# Bounds from the two-particle reduced Hamiltonian: 7 electrons in 6 orbitals of the radical [CH2]C=N[SiH3] with its H5–C1–C2–N dihedral at 150°

The radical C₂H₆NSi (SMILES [CH2]C=N[SiH3], with its heavy atoms numbered from the left), turned about its C1–C2 bond so that the dihedral H5–C1–C2–N is 150° (from 180°). Bond lengths in Å: C1–C2 1.37; C1–H6 1.08. We keep 7 electrons in 6 localized ROHF/6-31G orbitals of the doublet, and freeze the other 32. Filled in the mean field: 1 = σ(C1–C2), 2 = σ(C1–H6), 3 = sp(N). Half filled: 4 = p(C1) − p(N). Empty: 5 = σ*(C1–H6), 6 = σ*(C1–C2). Only the repulsion integrals that round to at least 20 millihartree in size are kept, and the mean field of the others is included in h.

H = Σ h_pq E_pq + ½ Σ (pq|rs) (E_pq E_rs − δ_qr E_ps), where E_pq = a†_p↑ a_q↑ + a†_p↓ a_q↓. It is defined by these rounded integrals, in units of 5 millihartree, with h_pq = h_qp and (pq|rs) = (qp|rs) = (rs|pq). Any others are zero.
h11 = −691, h22 = −612, h33 = −484, h44 = −524, h55 = −425, h66 = −445, h12 = −26, h13 = −9, h15 = −11, h16 = −34, h23 = −1, h25 = −57, h26 = −13, h36 = 1, h45 = 1, h56 = −8
(11|11) = 150, (11|22) = 82, (11|33) = 56, (11|44) = 92, (11|55) = 83, (11|66) = 134, (22|22) = 138, (22|33) = 43, (22|44) = 87, (22|55) = 129, (22|66) = 84, (33|33) = 140, (33|44) = 54, (33|55) = 42, (33|66) = 57, (44|44) = 93, (44|55) = 85, (44|66) = 90, (55|55) = 130, (55|66) = 85, (66|66) = 130
(14|14) = 8, (15|15) = 4, (16|16) = 30, (24|24) = 7, (25|25) = 32, (26|26) = 4, (45|45) = 4, (46|46) = 5, (56|56) = 4
(11|25) = 20, (11|26) = 7, (11|36) = −5, (22|12) = 5, (22|15) = 5, (22|16) = 18, (33|16) = −7, (33|36) = 8, (44|16) = 15, (44|25) = 18, (55|15) = 4, (55|16) = 18, (66|25) = 21, (66|26) = 5, (66|36) = −5
(14|24) = 4, (14|46) = 5, (16|25) = 8, (24|45) = 5

Proved bounds are rounded outwards, and the gaps between them come from the printed numbers. Means, estimates and other approximate numbers below are rounded one at a time, so a list of them can miss its exact total in the last digit, and one that shows as zero may just be small. The bounds and gains that are used to compare choices come from unrounded coefficients, so a proof with rounded ones can differ from them. Choices that are combined are tuned again together, so their gains do not simply add.

The aim is to bound the lowest energy E of 7 electrons from below, with a proof that diagonalizes only a two-particle matrix.

## A trial state

H is small enough to diagonalize numerically, so we use the ground state and its energy to choose a short trial state, allowing up to nine configurations and 36 determinants in all. For an upper bound, mix these configurations, where |2↑2↓↑0⟩ means a†_1↑ a†_1↓ a†_2↑ a†_3↑ a†_3↓ a†_4↓ a†_5↑ acting on the vacuum, and so on:
φ1 = |222↑00⟩
φ2 = |202↑20⟩
φ3 = |022↑02⟩
φ4 = |↑↑2↑↓↓⟩ − |↑↓2↑↑↓⟩ − |↓↑2↑↓↑⟩ + |↓↓2↑↑↑⟩
φ5 = |2↑2↑↓0⟩ − 2|2↑2↓↑0⟩ + |2↓2↑↑0⟩
The determinant |222↑00⟩ has the energy −2·691 − 2·612 − 2·484 − 524 + 150 + 138 + 140 + 4·82 + 4·56 + 2·92 + 4·43 + 2·87 + 2·54 − 8 − 7 = −2495. By the Slater–Condon rules, the lower triangle of ⟨φi|H + 2495|φj⟩ is
φ1: 0
φ2: 32, 357
φ3: 30, 0, 475
φ4: 32, 32, 32, 1876
φ5: −15, 15, 0, 0, 915
Take ψ = 50 φ1 − 4 φ2 − 3 φ3 − φ4 + φ5. Then ⟨ψ|H + 2495|ψ⟩ = −13394 and ⟨ψ|ψ⟩ = 2535, so E ≤ −2495 − 13394/2535 ≤ −2500.28.

## Putting every pair in the lowest pair state

Each of N particles belongs to N − 1 pairs, so H is the sum over all pairs of M/(N − 1), where M = h(1) + h(2) + (N − 1) v(1, 2) is Coleman's reduced Hamiltonian for two particles, and v is the repulsion. If M's lowest eigenvalue is m, then M − m is a sum of projectors on pair states, each of which contributes the square of an operator that removes a pair. There are N(N − 1)/2 pairs, so E ≥ N m/2.

Write s12 for the singlet pair state of orbitals 1 and 2, t12 for their triplets, and so on. The diagonal of M is 2 h_pp + (N − 1)(pp|pp) for s_pp, and h_pp + h_qq + (N − 1)((pp|qq) ± (pq|pq)) for s_pq and t_pq. All eigenvalues below include the off-diagonal elements too, and were bounded in exact arithmetic.

With N = 7 electrons, the diagonal is
s11 −482, s12 −811, s13 −839, s14 −615, s15 −594, s16 −152, s22 −396, s23 −838, s24 −572, s25 −71, s26 −529, s33 −128, s34 −684, s35 −657, s36 −587, s44 −490, s45 −415, s46 −399, s55 −70, s56 −336, s66 −110
t12 −811, t13 −839, t14 −711, t15 −642, t16 −512, t23 −838, t24 −656, t25 −455, t26 −577, t34 −684, t35 −657, t36 −587, t45 −463, t46 −459, t56 −384
Its lowest singlet and triplet eigenvalues are at least −890.39 and −890.21, so E ≥ −3.5·890.39 = −3116.365.

The same can be done with the 5 holes. The completely filled state has the energy −965. Holes repel each other as electrons do, and their one-particle matrix is minus the Fock matrix of that state, h′_pq = −h_pq − Σ_r (2 (pq|rr) − (pr|rq)):
h′11 = −311, h′22 = −333, h′33 = −160, h′44 = −361, h′55 = −509, h′66 = −542, h′12 = 25, h′13 = 9, h′15 = −3, h′16 = −49, h′23 = 1, h′25 = −56, h′26 = −6, h′36 = 6, h′45 = −1, h′56 = 8

With N = 5 holes, the diagonal is
s11 −22, s12 −316, s13 −247, s14 −272, s15 −472, s16 −197, s22 −114, s23 −321, s24 −318, s25 −198, s26 −523, s33 240, s34 −305, s35 −501, s36 −474, s44 −350, s45 −514, s46 −523, s55 −498, s56 −695, s66 −564
t12 −316, t13 −247, t14 −336, t15 −504, t16 −437, t23 −321, t24 −374, t25 −454, t26 −555, t34 −305, t35 −501, t36 −474, t45 −546, t46 −563, t56 −727
Its lowest singlet and triplet eigenvalues are at least −704.29 and −734.85, so E ≥ −965 − 2.5·734.85 = −2802.125.

Holes do better, so go on with holes. The bound is still about 301.8 below the upper bound.

## Limits on how the pairs can be distributed

From now on let s12 and t12 also stand for the mean numbers of hole pairs in those states, and n1 for the mean number of holes in orbital 1. Counting pairs gives 4 n1 = 2 s11 + Σ_q (s1q + t1q), over q ≠ 1. The bound lets all 10 pairs sit in one state, which fermions can't do. None of these quantities can be negative:
- 4 − Σ s, summed over all singlet states, which is half the excess of the total spin squared over its least value.
- 1 − n_p + s_pp, 2 − n_p − n_q + 2 s_pq and 6 − 3 n_p − 3 n_q + 2 t_pq, from squaring the operators that add a pair of holes (the D condition).
- n_p − 2 s_pp, n_p + s_pq − t_pq and 3 n_p − 3 s_pq − t_pq, from squaring the operators that flip a spin in p, or move a particle from p to q without or with a spin matrix (the G condition).
Subtracting any positive multiples of them from H only lowers it, and changes only the diagonal of M and a constant. Subtracting x s_pq or x t_pq lowers that element by 4x, and subtracting x n_p lowers each element by x for each of its particles in p.

Optimizing all 103 quantities together shows that they could raise the bound to about −2550.16 (computed, not proved), and we look for a short proof that comes close to that. We add a few quantities at a time, and stop when the rest would close little of the gap to the upper bound.

## Round 1

The bound so far would be reached by about these numbers of pairs, after sharing out any under 0.1 among the rest:
t26 = 0.18, t56 = 9.82
They imply n ≈ (0.00, 0.05, 0.00, 0.00, 2.46, 2.50), against (0.01, 0.02, 0.00, 1.00, 1.98, 1.99) in ψ. That puts more than two holes in orbitals 5 and 6. By itself a quantity can help only if it is negative for these numbers, and it can be used most heavily if it is nearly zero in ψ. Each table has a selection of the quantities not yet subtracted. Of those that are clearly negative, it has up to seven that are most negative compared with their effect on M, and any with Σ s. Of those that are clearly positive, it has the one that is smallest in ψ. The last column is what each quantity would add alone, with the best multiples (computed, not proved).

| quantity | for these numbers | in ψ | gain |
| --- | --- | --- | --- |
| 4 − Σ s | 4.00 | 0.00 | 0.0 |
| 1 − n5 + s55 | −1.46 | 0.01 | 92.5 |
| 1 − n6 + s66 | −1.50 | 0.00 | 66.4 |
| 2 − n5 − n6 + 2 s56 | −2.96 | 0.00 | 11.5 |
| n5 + s56 − t56 | −7.37 | 0.01 | 28.6 |
| 3 n5 − 3 s56 − t56 | −2.46 | 0.02 | 65.0 |
| n6 + s56 − t56 | −7.32 | 0.02 | 28.5 |
| 3 n6 − 3 s56 − t56 | −2.32 | 0.05 | 42.3 |

Optimizing these together, and leaving out those that add little, leads us to subtract
5.4(4 − Σ s) + 53.8(2 − n5 − n6 + 2 s56) + 28.2(3 n5 − 3 s56 − t56) + 18.4(3 n6 − 3 s56 − t56)

This leaves the constant 129.2 to pay, and the diagonal of M becomes
s11 −0.4, s12 −294.4, s13 −225.4, s14 −250.4, s15 −481.2, s16 −176.8, s22 −92.4, s23 −299.4, s24 −296.4, s25 −207.2, s26 −502.8, s33 261.6, s34 −283.4, s35 −510.2, s36 −453.8, s44 −328.4, s45 −523.2, s46 −502.8, s55 −538, s56 −576.8, s66 −545.2
t12 −316, t13 −247, t14 −336, t15 −534.8, t16 −438.4, t23 −321, t24 −374, t25 −484.8, t26 −556.4, t34 −305, t35 −531.8, t36 −475.4, t45 −576.8, t46 −564.4, t56 −572.8
Its lowest singlet and triplet eigenvalues are at least −596.84 and −596.91, so E ≥ −965 − 2.5·596.91 − 129.2 = −2586.475.

## Round 2

The bound so far would be reached by about these numbers of pairs, after sharing out any under 0.1 among the rest:
s26 = 0.25, s55 = 2.01, s56 = 1.09, s66 = 0.55, t15 = 0.13, t26 = 2.83, t56 = 3.14
They imply n ≈ (0.03, 0.77, 0.00, 0.00, 2.10, 2.10).

| quantity | for these numbers | in ψ | gain |
| --- | --- | --- | --- |
| 1 − n4 + s44 | 1.00 | 0.00 | 0.0 |
| n5 − 2 s55 | −1.93 | 0.00 | 10.8 |
| 1 − n6 + s66 | −0.55 | 0.00 | 5.3 |
| 2 − n2 − n5 + 2 s25 | −0.87 | 0.00 | 15.6 |
| 6 − 3 n2 − 3 n5 + 2 t25 | −2.60 | 0.00 | 18.7 |
| n2 + s26 − t26 | −1.81 | 0.00 | 9.6 |
| 3 n2 − 3 s26 − t26 | −1.27 | 0.00 | 9.4 |
| n6 + s26 − t26 | −0.48 | 1.98 | 1.2 |

Optimizing these together with the ones subtracted earlier, and leaving out those that add little, leads us to subtract, in all,
3.8(4 − Σ s) + 18.8(2 − n2 − n5 + 2 s25) + 10(6 − 3 n2 − 3 n5 + 2 t25) + 49.1(2 − n5 − n6 + 2 s56) + 34.5(3 n5 − 3 s56 − t56) + 8.6(3 n6 − 3 s56 − t56)

This leaves the constant 211 to pay, and the diagonal of M becomes
s11 −6.8, s12 −252, s13 −231.8, s14 −256.8, s15 −462.4, s16 −158.5, s22 −1.2, s23 −257, s24 −254, s25 −290, s26 −435.7, s33 255.2, s34 −289.8, s35 −491.4, s36 −435.5, s44 −334.8, s45 −504.4, s46 −484.5, s55 −494, s56 −537.7, s66 −502.2
t12 −267.2, t13 −247, t14 −336, t15 −509.6, t16 −413.7, t23 −272.2, t24 −325.2, t25 −490.8, t26 −482.9, t34 −305, t35 −506.6, t36 −450.7, t45 −551.6, t46 −539.7, t56 −536.9
Its lowest singlet and triplet eigenvalues are at least −556.04 and −556.06, so E ≥ −965 − 2.5·556.06 − 211 = −2566.15.

## Round 3

The bound so far would be reached by about these numbers of pairs, after sharing out any under 0.1 among the rest:
s15 = 0.22, s55 = 0.69, s56 = 1.09, s66 = 1.84, t15 = 0.91, t25 = 0.23, t45 = 1.47, t46 = 0.45, t56 = 3.1
They imply n ≈ (0.28, 0.06, 0.00, 0.48, 2.10, 2.08).

| quantity | for these numbers | in ψ | gain |
| --- | --- | --- | --- |
| 1 − n4 + s44 | 0.52 | 0.00 | 0.0 |
| 1 − n5 + s55 | −0.41 | 0.01 | 1.5 |
| n6 − 2 s66 | −1.60 | 0.00 | 4.4 |
| 6 − 3 n1 − 3 n6 + 2 t16 | −1.09 | 0.00 | 6.2 |
| 2 − n4 − n5 + 2 s45 | −0.58 | 0.01 | 3.1 |
| n4 + s45 − t45 | −0.99 | 0.01 | 2.0 |
| 2 − n4 − n6 + 2 s46 | −0.56 | 0.00 | 3.8 |
| 6 − 3 n4 − 3 n6 + 2 t46 | −0.78 | 0.01 | 0.3 |

Optimizing these together with the ones subtracted earlier, and leaving out those that add little, leads us to subtract, in all,
5.3(1 − n5 + s55) + 12.6(6 − 3 n1 − 3 n6 + 2 t16) + 19.8(2 − n2 − n5 + 2 s25) + 15.6(6 − 3 n2 − 3 n5 + 2 t25) + 3(2 − n4 − n5 + 2 s45) + 4.3(2 − n4 − n6 + 2 s46) + 39.7(2 − n5 − n6 + 2 s56) + 26.3(3 n5 − 3 s56 − t56) + 9.6(3 n6 − 3 s56 − t56)

This leaves the constant 308.1 to pay, and the diagonal of M becomes
s11 53.6, s12 −211.6, s13 −209.2, s14 −226.9, s15 −398.5, s16 −106.2, s22 19.2, s23 −254.4, s24 −244.1, s25 −254.1, s26 −403.4, s33 240, s34 −297.7, s35 −465.3, s36 −421, s44 −335.4, s45 −495, s46 −497.1, s55 −447.8, s56 −493.1, s66 −458
t12 −211.6, t13 −209.2, t14 −290.9, t15 −430.5, t16 −447, t23 −254.4, t24 −300.1, t25 −476.5, t26 −435.4, t34 −297.7, t35 −465.3, t36 −421, t45 −503, t46 −502.7, t56 −494.7
Its lowest singlet and triplet eigenvalues are at least −511.85 and −511.86, so E ≥ −965 − 2.5·511.86 − 308.1 = −2552.75.

## Where the slack is

As we saw, all the quantities together give about −2550.16. They only change the diagonal of M. The full D, Q and G conditions, whose squares also mix different orbitals, would give about −2501.60 with the same limit on the spin (both computed, not proved).

The lower bound is at most 52.47 below the upper bound. Evaluating each nonnegative part in ψ shows where that slack lies.

| part | slack |
| --- | --- |
| 5.3(1 − n5 + s55) | 0.03 |
| 12.6(6 − 3 n1 − 3 n6 + 2 t16) | 0.00 |
| 19.8(2 − n2 − n5 + 2 s25) | 0.06 |
| 15.6(6 − 3 n2 − 3 n5 + 2 t25) | 0.07 |
| 3(2 − n4 − n5 + 2 s45) | 0.03 |
| 4.3(2 − n4 − n6 + 2 s46) | 0.02 |
| 39.7(2 − n5 − n6 + 2 s56) | 0.03 |
| 26.3(3 n5 − 3 s56 − t56) | 0.62 |
| 9.6(3 n6 − 3 s56 − t56) | 0.45 |
| the pairs above the lowest eigenvalue of M | 51.14 |
| rounding of the total and of the rows above | 0.02 |

## Result

So −2552.75 ≤ E ≤ −2500.28 is proved for this Hamiltonian. The window is 52.47 wide (about 262 millihartree). Diagonalizing in floating point gives E ≈ −2500.75, which isn't part of the proof.

# The same method for 7 electrons in 6 orbitals of the radical [CH2]C=N[SiH3] with its H5–C1–C2–N dihedral at 60°

The radical C₂H₆NSi (SMILES [CH2]C=N[SiH3], with its heavy atoms numbered from the left), turned about its C1–C2 bond so that the dihedral H5–C1–C2–N is 60° (from 180°). Bond lengths in Å: C1–C2 1.37; C1–H6 1.08. We keep 7 electrons in 6 localized ROHF/6-31G orbitals of the doublet, and freeze the other 32. Filled in the mean field: 1 = σ(C1–C2), 2 = σ(C1–H6), 3 = sp(N). Half filled: 4 = p(C1). Empty: 5 = σ*(C1–H6), 6 = σ*(C1–C2). Only the repulsion integrals that round to at least 20 millihartree in size are kept, and the mean field of the others is included in h.

H = Σ h_pq E_pq + ½ Σ (pq|rs) (E_pq E_rs − δ_qr E_ps), where E_pq = a†_p↑ a_q↑ + a†_p↓ a_q↓. It is defined by these rounded integrals, in units of 5 millihartree, with h_pq = h_qp and (pq|rs) = (qp|rs) = (rs|pq). Any others are zero.
h11 = −695, h22 = −605, h33 = −467, h44 = −532, h55 = −422, h66 = −448, h12 = −26, h13 = −9, h15 = −11, h16 = −36, h23 = 2, h25 = −68, h26 = −14, h34 = 4, h36 = 1, h56 = −8
(11|11) = 151, (11|22) = 82, (11|33) = 56, (11|44) = 96, (11|55) = 84, (11|66) = 134, (22|22) = 137, (22|33) = 37, (22|44) = 92, (22|55) = 128, (22|66) = 84, (33|33) = 140, (33|44) = 48, (33|55) = 37, (33|66) = 57, (44|44) = 104, (44|55) = 91, (44|66) = 94, (55|55) = 129, (55|66) = 85, (66|66) = 130
(14|14) = 8, (15|15) = 4, (16|16) = 30, (24|24) = 8, (25|25) = 31, (26|26) = 4, (45|45) = 5, (46|46) = 6, (56|56) = 4
(11|25) = 20, (11|26) = 7, (11|36) = −5, (22|12) = 5, (22|15) = 5, (22|16) = 17, (33|16) = −7, (33|25) = 5, (33|34) = −4, (33|36) = 8, (44|16) = 18, (44|25) = 20, (55|15) = 4, (55|16) = 18, (66|25) = 21, (66|26) = 5, (66|36) = −5
(14|24) = 4, (14|46) = 6, (15|56) = 4, (16|25) = 8, (24|45) = 5

The aim is to bound the lowest energy E of 7 electrons from below, with a proof that diagonalizes only a two-particle matrix.

## A trial state

H is small enough to diagonalize numerically, so we use the ground state and its energy to choose a short trial state, allowing up to nine configurations and 36 determinants in all. For an upper bound, mix these configurations, where |↑22↓0↑⟩ means a†_1↑ a†_2↑ a†_2↓ a†_3↑ a†_3↓ a†_4↓ a†_6↑ acting on the vacuum, and so on:
φ1 = |222↑00⟩
φ2 = |202↑20⟩
φ3 = |022↑02⟩
φ4 = |↑↑2↑↓↓⟩ − |↑↓2↑↑↓⟩ − |↓↑2↑↓↑⟩ + |↓↓2↑↑↑⟩
φ5 = |↑22↑0↓⟩ − 2|↑22↓0↑⟩ + |↓22↑0↑⟩
φ6 = |2↑2↑↓0⟩ − 2|2↑2↓↑0⟩ + |2↓2↑↑0⟩
The determinant |222↑00⟩ has the energy −2·695 − 2·605 − 2·467 − 532 + 151 + 137 + 140 + 4·82 + 4·56 + 2·96 + 4·37 + 2·92 + 2·48 − 8 − 8 = −2482. By the Slater–Condon rules, the lower triangle of ⟨φi|H + 2482|φj⟩ is
φ1: 0
φ2: 31, 359
φ3: 30, 0, 475
φ4: 32, 32, 32, 1870
φ5: −18, 0, 18, 0, 1290
φ6: −15, 15, 0, 0, 0, 939
Take ψ = 100 φ1 − 8 φ2 − 6 φ3 − φ4 + φ5 + 2 φ6. Then ⟨ψ|H + 2482|ψ⟩ = −54408 and ⟨ψ|ψ⟩ = 10134, so E ≤ −2482 − 54408/10134 ≤ −2487.36.

## Putting every pair in the lowest pair state

All eigenvalues below include the off-diagonal elements too, and were bounded in exact arithmetic.

With N = 7 electrons, the diagonal is
s11 −484, s12 −808, s13 −826, s14 −603, s15 −589, s16 −159, s22 −388, s23 −850, s24 −537, s25 −73, s26 −525, s33 −94, s34 −711, s35 −667, s36 −573, s44 −440, s45 −378, s46 −380, s55 −70, s56 −336, s66 −116
t12 −808, t13 −826, t14 −699, t15 −637, t16 −519, t23 −850, t24 −633, t25 −445, t26 −573, t34 −711, t35 −667, t36 −573, t45 −438, t46 −452, t56 −384
Its lowest singlet and triplet eigenvalues are at least −885.71 and −886.44, so E ≥ −3.5·886.44 = −3102.54.

The same can be done with the 5 holes. The completely filled state has the energy −927. Holes repel each other as electrons do, and their one-particle matrix is minus the Fock matrix of that state, h′_pq = −h_pq − Σ_r (2 (pq|rr) − (pr|rq)):
h′11 = −318, h′22 = −335, h′33 = −143, h′44 = −387, h′55 = −513, h′66 = −546, h′12 = 25, h′13 = 9, h′15 = −3, h′16 = −46, h′23 = −2, h′25 = −59, h′26 = −5, h′36 = 6, h′56 = 8

With N = 5 holes, the diagonal is
s11 −32, s12 −325, s13 −237, s14 −289, s15 −479, s16 −208, s22 −122, s23 −330, s24 −322, s25 −212, s26 −529, s33 274, s34 −338, s35 −508, s36 −461, s44 −358, s45 −516, s46 −533, s55 −510, s56 −703, s66 −572
t12 −325, t13 −237, t14 −353, t15 −511, t16 −448, t23 −330, t24 −386, t25 −460, t26 −561, t34 −338, t35 −508, t36 −461, t45 −556, t46 −581, t56 −735
Its lowest singlet and triplet eigenvalues are at least −715.83 and −740.85, so E ≥ −927 − 2.5·740.85 = −2779.125.

Holes do better, so go on with holes. The bound is still about 291.8 below the upper bound.

## Limits on how the pairs can be distributed

From now on let s12 and t12 also stand for the mean numbers of hole pairs in those states, and n1 for the mean number of holes in orbital 1. Counting pairs gives 4 n1 = 2 s11 + Σ_q (s1q + t1q), over q ≠ 1. None of these quantities can be negative:
- 4 − Σ s, summed over all singlet states, which is half the excess of the total spin squared over its least value.
- 1 − n_p + s_pp, 2 − n_p − n_q + 2 s_pq and 6 − 3 n_p − 3 n_q + 2 t_pq, from squaring the operators that add a pair of holes (the D condition).
- n_p − 2 s_pp, n_p + s_pq − t_pq and 3 n_p − 3 s_pq − t_pq, from squaring the operators that flip a spin in p, or move a particle from p to q without or with a spin matrix (the G condition).
Subtracting x s_pq or x t_pq lowers that element by 4x, and subtracting x n_p lowers each element by x for each of its particles in p.

Optimizing all 103 quantities together shows that they could raise the bound to about −2533.38 (computed, not proved), and we look for a short proof that comes close to that.

## Round 1

The bound so far would be reached by about these numbers of pairs, after sharing out any under 0.1 among the rest:
t26 = 0.16, t56 = 9.84
They imply n ≈ (0.00, 0.04, 0.00, 0.00, 2.46, 2.50), against (0.01, 0.02, 0.00, 1.00, 1.98, 1.99) in ψ. That puts more than two holes in orbitals 5 and 6. The last column is what each quantity would add alone, with the best multiples (computed, not proved).

| quantity | for these numbers | in ψ | gain |
| --- | --- | --- | --- |
| 4 − Σ s | 4.00 | 0.00 | 0.0 |
| 1 − n5 + s55 | −1.46 | 0.01 | 89.5 |
| 1 − n6 + s66 | −1.50 | 0.00 | 65.4 |
| 2 − n5 − n6 + 2 s56 | −2.96 | 0.00 | 9.6 |
| n5 + s56 − t56 | −7.38 | 0.01 | 23.7 |
| 3 n5 − 3 s56 − t56 | −2.46 | 0.02 | 64.9 |
| n6 + s56 − t56 | −7.34 | 0.02 | 23.6 |
| 3 n6 − 3 s56 − t56 | −2.34 | 0.05 | 42.2 |

Optimizing these together, and leaving out those that add little, leads us to subtract
5.9(4 − Σ s) + 51.8(2 − n5 − n6 + 2 s56) + 28.1(3 n5 − 3 s56 − t56) + 17(3 n6 − 3 s56 − t56)

This leaves the constant 127.2 to pay, and the diagonal of M becomes
s11 −8.4, s12 −301.4, s13 −213.4, s14 −265.4, s15 −487.9, s16 −183.6, s22 −98.4, s23 −306.4, s24 −298.4, s25 −220.9, s26 −504.6, s33 297.6, s34 −314.4, s35 −516.9, s36 −436.6, s44 −334.4, s45 −524.9, s46 −508.6, s55 −551.4, s56 −584.3, s66 −546.8
t12 −325, t13 −237, t14 −353, t15 −543.5, t16 −447.2, t23 −330, t24 −386, t25 −492.5, t26 −560.2, t34 −338, t35 −540.5, t36 −460.2, t45 −588.5, t46 −580.2, t56 −586.3
Its lowest singlet and triplet eigenvalues are at least −607.38 and −607.3, so E ≥ −927 − 2.5·607.38 − 127.2 = −2572.65.

## Round 2

The bound so far would be reached by about these numbers of pairs, after sharing out any under 0.1 among the rest:
s15 = 0.22, s55 = 1.74, s56 = 1.11, s66 = 0.85, t15 = 0.49, t26 = 2.44, t56 = 3.15
They imply n ≈ (0.18, 0.61, 0.00, 0.00, 2.11, 2.10).

| quantity | for these numbers | in ψ | gain |
| --- | --- | --- | --- |
| 1 − n4 + s44 | 1.00 | 0.00 | 0.0 |
| n5 − 2 s55 | −1.37 | 0.00 | 4.8 |
| 1 − n6 + s66 | −0.25 | 0.00 | 1.5 |
| 6 − 3 n1 − 3 n6 + 2 t16 | −0.83 | 0.00 | 4.0 |
| 2 − n2 − n5 + 2 s25 | −0.72 | 0.00 | 9.4 |
| 6 − 3 n2 − 3 n5 + 2 t25 | −2.17 | 0.00 | 18.6 |
| 2 − n2 − n6 + 2 s26 | −0.71 | 0.01 | 1.8 |
| n2 + s26 − t26 | −1.83 | 0.00 | 11.0 |

Optimizing these together with the ones subtracted earlier, and leaving out those that add little, leads us to subtract, in all,
12.1(6 − 3 n1 − 3 n6 + 2 t16) + 14.5(6 − 3 n2 − 3 n5 + 2 t25) + 8.2(n2 + s26 − t26) + 38.2(2 − n5 − n6 + 2 s56) + 24.3(3 n5 − 3 s56 − t56) + 11.6(3 n6 − 3 s56 − t56)

This leaves the constant 236 to pay, and the diagonal of M becomes
s11 40.6, s12 −253.4, s13 −200.7, s14 −252.7, s15 −433.9, s16 −132, s22 −51.4, s23 −294.7, s24 −286.7, s25 −167.9, s26 −486.8, s33 274, s34 −338, s35 −499.2, s36 −421.3, s44 −358, s45 −507.2, s46 −493.3, s55 −492.4, s56 −529.3, s66 −492.6
t12 −253.4, t13 −200.7, t14 −316.7, t15 −465.9, t16 −468.8, t23 −294.7, t24 −350.7, t25 −531.9, t26 −453.2, t34 −338, t35 −499.2, t36 −421.3, t45 −547.2, t46 −541.3, t56 −542.9
Its lowest singlet and triplet eigenvalues are at least −552.97 and −552.99, so E ≥ −927 − 2.5·552.99 − 236 = −2545.475.

## Round 3

This round allows every quantity subtracted earlier, including any since left out. With those, the best bound would be reached by about these numbers of pairs, after sharing out any under 0.1 among the rest:
s15 = 0.26, s55 = 0.48, s56 = 0.95, s66 = 1.08, t26 = 0.19, t45 = 2.58, t46 = 1.35, t56 = 3.11
They imply n ≈ (0.07, 0.05, 0.00, 0.98, 1.97, 1.94).

| quantity | for these numbers | in ψ | gain |
| --- | --- | --- | --- |
| 1 − n5 + s55 | −0.49 | 0.01 | 1.1 |
| n1 + s15 − t15 | 0.33 | 0.00 | 0.0 |
| 3 n1 − 3 s15 − t15 | −0.59 | 0.00 | 1.3 |
| 2 − n4 − n5 + 2 s45 | −0.95 | 0.01 | 4.0 |
| n4 + s45 − t45 | −1.60 | 0.01 | 3.3 |
| n5 + s45 − t45 | −0.62 | 0.99 | 0.4 |
| 2 − n4 − n6 + 2 s46 | −0.92 | 0.00 | 5.0 |
| n4 + s46 − t46 | −0.37 | 0.00 | 0.2 |

Optimizing these together with the ones subtracted earlier, and leaving out those that add little, leads us to subtract, in all,
15.8(6 − 3 n1 − 3 n6 + 2 t16) + 14.1(6 − 3 n2 − 3 n5 + 2 t25) + 6.4(n2 + s26 − t26) + 3.6(2 − n4 − n5 + 2 s45) + 4.9(2 − n4 − n6 + 2 s46) + 39.2(2 − n5 − n6 + 2 s56) + 22.1(3 n5 − 3 s56 − t56) + 14.4(3 n6 − 3 s56 − t56)

This leaves the constant 274.8 to pay, and the diagonal of M becomes
s11 62.8, s12 −241.7, s13 −189.6, s14 −233.1, s15 −412.8, s16 −112.3, s22 −50.2, s23 −294.1, s24 −277.6, s25 −157.3, s26 −470.4, s33 274, s34 −329.5, s35 −489.2, s36 −412.7, s44 −341, s45 −517.5, s46 −515.4, s55 −472.4, s56 −511.5, s66 −475.4
t12 −241.7, t13 −189.6, t14 −297.1, t15 −444.8, t16 −478.7, t23 −294.1, t24 −341.6, t25 −518.1, t26 −451.2, t34 −329.5, t35 −489.2, t36 −412.7, t45 −528.7, t46 −524.2, t56 −521.9
Its lowest singlet and triplet eigenvalues are at least −534.92 and −534.96, so E ≥ −927 − 2.5·534.96 − 274.8 = −2539.2.

## Where the slack is

As we saw, all the quantities together give about −2533.38. They only change the diagonal of M. The full D, Q and G conditions, whose squares also mix different orbitals, would give about −2488.56 with the same limit on the spin (both computed, not proved).

The lower bound is at most 51.84 below the upper bound.

| part | slack |
| --- | --- |
| 15.8(6 − 3 n1 − 3 n6 + 2 t16) | 0.02 |
| 14.1(6 − 3 n2 − 3 n5 + 2 t25) | 0.07 |
| 6.4(n2 + s26 − t26) | 0.00 |
| 3.6(2 − n4 − n5 + 2 s45) | 0.04 |
| 4.9(2 − n4 − n6 + 2 s46) | 0.02 |
| 39.2(2 − n5 − n6 + 2 s56) | 0.01 |
| 22.1(3 n5 − 3 s56 − t56) | 0.52 |
| 14.4(3 n6 − 3 s56 − t56) | 0.66 |
| the pairs above the lowest eigenvalue of M | 50.50 |

## Result

So −2539.20 ≤ E ≤ −2487.36 is proved for this Hamiltonian. The window is 51.84 wide (about 259 millihartree). Diagonalizing in floating point gives E ≈ −2487.62, which isn't part of the proof.